Solvable potentials from below for a sextic single well

A particle on the line has H = −d²/dx² + V with V = 9x⁶ − x³/2 (ħ²/2m = 1). E₀ < E₁ < … are its levels. Bound the first levels from below, each by its own solvable potential, and enclose the spacing E₁ − E₀.

Bounds are rounded outwards (lower ones down, upper ones up). Percentages and bounds on E₁ − E₀ come from the rounded numbers as printed.

By the min–max principle, V ≥ V₀ + C everywhere puts each level at least C above the matching level of V₀. The best V₀ can differ for each n.

Level n = 0. The harmonic potential V₀ = 25x²/16 has levels eₙ = (5/4)(2n + 1). Since
  V − V₀ + 3/8 = 9x⁶ − x³/2 − 25x²/16 + 3/8 = (x + 1/2)²[9x²(x − 1/2)² + (9/2)(x − 5/9)² + 1/36] + (1/3)(x − 1/4)² ≥ 0
min–max gives E₀ ≥ 5/4 − 3/8 = 7/8.

Level n = 1. The harmonic potential V₀ = 121x²/16 has levels eₙ = (11/4)(2n + 1). Since
  V − V₀ + 6345/2048 = 9x⁶ − x³/2 − 121x²/16 + 6345/2048 = (x − 3/4)²[9x²(x + 3/4)² + (235/24)(x + 3/4)² + x²/3] + 107x²/256 ≥ 0
min–max gives E₁ ≥ 33/4 − 6345/2048 = 10551/2048.

Level n = 2. The harmonic potential V₀ = 49x²/4 has levels eₙ = (7/2)(2n + 1). Since
  V − V₀ + 35/6 = 9x⁶ − x³/2 − 49x²/4 + 35/6 = (x − 5/6)²[9x²(x + 5/6)² + (25/2)(x + 61/75)² + 479/7950] + (245/848)(x − 26/63)² ≥ 0
min–max gives E₂ ≥ 35/2 − 35/6 = 35/3.

Upper bounds. The eigenvalues of H on any two-dimensional subspace, its Ritz values, lie above E₀ and E₁ in turn. Take φ = e^(−2x²) and the orthogonal χ = xφ. Matrix elements are taken as (g, Hh) = ∫(g′h′ + Vgh). Averaging over the normalized φ², x is Gaussian with mean 0 and variance 1/8, so ⟨x⟩ = 0, ⟨x²⟩ = 1/8, ⟨x³⟩ = 0, ⟨x⁴⟩ = 3/64, ⟨x⁵⟩ = 0, ⟨x⁶⟩ = 15/512, ⟨x⁷⟩ = 0 and ⟨x⁸⟩ = 105/4096. Then
  (φ, Hφ) = ⟨9x⁶ − x³/2 + 16x²⟩ = 135/512 + 2 = 1159/512
  (φ, Hχ) = ⟨9x⁷ − x⁴/2 + 16x³ − 4x⟩ = −3/128
  (χ, Hχ) = ⟨9x⁸ − x⁵/2 + 16x⁴ − 8x² + 1⟩ = 945/4096 + 3/4 − 1 + 1 = 4017/4096
  ‖χ‖² = ⟨x²⟩ = 1/8
The Ritz values solve (E − 1159/512)(E − 4017/512) = 9/2048, so E₀ ≤ 647/128 − √((1429/512)² + 9/2048) < 2.3 and E₁ ≤ 647/128 + √((1429/512)² + 9/2048) < 7.9.

So 0.8 ≤ E₀ ≤ 2.3 and 5.1 ≤ E₁ ≤ 7.9, which gives 2.8 ≤ E₁ − E₀ ≤ 7.1. Numerically (not certified) the levels are 1.98, 7.51 and 15.71, so the lower bounds 0.8, 5.1 and 11.6 miss by 21%, 44% and 74% of the first spacing.